Weighted clusters for the mixed-spin (1/2, 1) Heisenberg model on a bond-depleted triangular lattice, J = (1, 1, 1)

Spins 1/2 (A sites) and 1 (B sites) sit on an infinite triangular lattice with 1/3 of its bonds removed. Its 2D cell has four sites (A1, A2, B1, B2), and B1(1,0) is B1 shifted by (1,0) cells. Each cell's eight bonds form three symmetry classes:
class 1, J₁ = 1: A1–B2, A2–B1 (making dimers)
class 2, J₂ = 1: A1–B1, A1–B1(1,0), A2–B2, A2–B2(−1,0) (making chains)
class 3, J₃ = 1: A1–A2(0,−1), A1–A2(1,−1) (making chains)
H = Σ J Sᵢ·Sⱼ counts each bond once, with ħ = 1. Bound the ground-state energy per site, e.

Bounds are rounded outwards (lower ones down, upper ones up). Unless stated otherwise, gaps and percentages come from the printed numbers.

Let c₁, c₂, c₃ be the means of ⟨S·S⟩ over each class. Then e = 0.5 c₁ + c₂ + 0.5 c₃. Adding angular momenta shows c₁ + 2c₂ + c₃ ≥ −9/4 on a four-arm star (A1, A2(0,−1), B1, B2, B1(1,0)). Multiplying by 0.5 gives e ≥ −1.1250.

Any state bounds e from above. These repeat a unit along the given cell vectors, perhaps with commuting or disjoint gates on top, so that interval arithmetic can evaluate them on the infinite lattice.
optimized unit | repeated by | e ≤
eight unentangled spins | (1,0) (0,2) | −0.875 + 10⁻⁶
eight spins with 16 commuting gates exp(−iθSᶻSᶻ), one a bond, in local axes | (1,0) (0,2) | −1.0410
two 12-site clusters | (3,0) (1,2) | −1.0262
two 12-site clusters joined by four 4-site gates | (3,0) (0,2) | −1.0556

For Anderson's cluster bound, spread one cell's total couplings, 2 for c₁, 4 for c₂ and 2 for c₃, over the matching terms in a cluster, to make an operator W. Averaged over its symmetry copies, ⟨W⟩ = 4e in the ground state, so e ≥ λ/4 for its lowest eigenvalue λ. The weights can be tuned, and other terms added with weights that cancel over equivalent places, since neither changes that average. These are six of 50 clusters tried with tuned weights, each the best trade-off of bound and simplicity in its size range, except V, picked as a weaker contrast:
I, a class-2 bond with three of its six neighbours: A1, B1, A2(0,−1), B2, A2(1,−1)
II, A1 with its five neighbours: A1, B2, A2(0,−1), A2(1,−1), B1, B1(1,0)
III, A1 with its five neighbours and two further sites: A1, B2, A2(0,−1), A2(1,−1), B1, B1(1,0), A1(1,0), A1(−1,0)
IV, a class-2 bond with its six neighbours and two further sites: A1, B1, B2, A2, A2(0,−1), A1(−1,0), B1(1,0), A2(1,−1), B2(−1,0), A1(1,0)
V, a hexagon with five of its twelve neighbours: A1, B1, A2, A1(0,1), A2(1,0), B1(1,0), B2, A1(1,0), A1(−1,0), A1(1,1), A1(−1,1)
VI, a square with its eight neighbours: A1, B1, A2, B2, A1(0,1), A2(0,−1), A1(−1,0), A2(1,0), B1(1,0), B2(−1,0), A1(−1,1), A2(1,−1)

The table has certified lower bounds on e, with the number of free weights in brackets. The gap is from a row's best bound to the best trial state's energy, relative to that energy's magnitude, 1.0556.
cluster | sites | bonds by class | equal weights | tuned weights | added pair terms | added four-site terms | gap | seconds
I | 5 | 1+1+2 | −1.2622 | −1.2622 (1) | −1.2622 (2) | −1.2622 (3) | 20% | <0.1
II | 6 | 1+2+2 | −1.1082 | none free | none free | none free | 5.0% | <0.1
III | 8 | 1+4+4 | −1.2485 | −1.1071 (2) | −1.1071 (3) | −1.1071 (4) | 4.9% | 0.1
IV | 10 | 3+6+4 | −1.1707 | −1.1030 (10) | −1.0902 (28) | not run | 3.3% | 1
V | 11 | 3+6+4 | −1.2130 | −1.1537 (4) | −1.1359 (12) | −1.1336 (49) | 7.4% | 4
VI | 12 | 4+6+6 | −1.1351 | −1.0978 (5) | −1.0887 (17) | not run | 3.1% | 3
On VI, tuned weights close 47% of the gap from −1.1351 and added pair terms 11%. The 10 sites of IV beat the 11 of V by 0.0434.

Number the sites of IV from 1 to 10. Each row's terms share its weight evenly.
for | terms | equal weight | mean in a ground state of that W | tuned weight
c₁ | 1–3 | 2/3 | −0.636 | 1.72
c₁ | 2–4 | 2/3 | −0.649 | 0.25
c₁ | 6–9 | 2/3 | −0.732 | 0.03
c₂ | 1–2 | 2/3 | −0.603 | 1.75
c₂ | 1–7 | 2/3 | −0.600 | 1.71
c₂ | 2–6 | 2/3 | −0.686 | 0.1
c₂ | 3–4 | 2/3 | −0.657 | 0.23
c₂ | 4–9 | 2/3 | −0.667 | 0.18
c₂ | 7–10 | 2/3 | −0.871 | 0.03
c₃ | 1–5 | 0.5 | −0.282 | 1.03
c₃ | 1–8 | 0.5 | −0.282 | 1.03
c₃ | 5–6 | 0.5 | −0.306 | −0.02
c₃ | 8–10 | 0.5 | −0.361 | −0.04
Equal weights let c₂ be −0.871 on 7–10 but −0.600 on the equivalent 1–7. Tuning gives these two terms the weights 0.030 and 1.7, and both means become −0.647 in a mixture of the tuned W's lowest states. For total Sᶻ = 1, 2, 3, 4, 5, W's lowest levels are −4.4118, −4.4118, −4.4118, −4.4003, −4.2705, and no other sector goes below the least of them. With these rounded weights, interval Cholesky factorization proves W ≥ −4.4119, so e ≥ −1.1030.

That optimum still tells apart operators that the lattice makes equivalent. Added terms equalize the sets (a), (b) and (c) in turn, each the best of up to four tried, using seven of the 18 further free weights.
set | added terms | mean just before its turn | weight
(a) | S·S on 1–9 | −0.387 | 0.468
(a) | S·S on 3–6 | −0.553 | −0.148
(a) | S·S on 3–10 | −0.587 | −0.136
(a) | S·S on 4–7 | −0.489 | −0.184
(b) | S·S on 1–6 | 0.219 | −0.449
(b) | S·S on 1–10 | 0.211 | 0.001
(b) | S·S on 5–8 | 0.250 | 0.448
(c) | S·S on 2–3 | 0.969 | 0.305
(c) | S·S on 2–9 | 0.979 | 0.134
(c) | S·S on 3–7 | 0.954 | −0.439
The 13 earlier weights are now 1.865, 0.115, 0.02, 1.818, 1.838, −0.005, 0.161, 0.063, 0.125, 1.012, 0.997, −0.008, −0.001. With this rounding, W ≥ −4.3671, so e ≥ −1.0918, a gain of 0.0112. With unrounded weights, the three steps bring 61%, 27% and 12% of the gain. The table's −1.0902 comes from a separate certificate, with all 28 free weights tuned to seven decimals.

The best lower bound is the table's entry for VI with added pair terms, whose certificate isn't printed. So −1.0887 ≤ e ≤ −1.0556, which is 0.1806 to 0.2137 below the unentangled state's −0.875. Quantum Monte Carlo on 896 sites at temperature 1/20 gives an uncertified −1.0649 ± 0.0002, 72% of the way from the lower bound to the upper.
uncertified mean | optimum of cluster VI | best trial state | difference × coefficient in e
c₁ | −0.6316 | −0.6416 | −0.0050
c₂ | −0.6457 | −0.6282 | 0.0175
c₃ | −0.2542 | −0.2131 | 0.0206
The last column adds up to 0.0331, which is cluster VI's gap.

Retuning cluster IV, without added terms, at other values of J₃ gives these bounds, beside its uncertified means:
J₃ | e ≥ | c₁ | c₂ | c₃
0.25 | −1.0149 | −0.66 | −0.66 | −0.20
0.5 | −1.0416 | −0.66 | −0.66 | −0.23
0.75 | −1.0711 | −0.65 | −0.65 | −0.25
1.25 | −1.1370 | −0.64 | −0.64 | −0.28
1.5 | −1.1728 | −0.63 | −0.64 | −0.29
2 | −1.2490 | −0.62 | −0.62 | −0.32
Used as a trial state at another J₃, the original ground state has energy e + (0.5 c₃)(J₃ − 1), which can't be below that row's bound. Since e ≤ −1.0556, J₃ = 2 gives c₃ ≥ (−1.2490 + 1.0556)/0.5 ≥ −0.387 and J₃ = 0.25 gives c₃ ≤ (−1.0149 + 1.0556)/(−0.375) ≤ −0.108.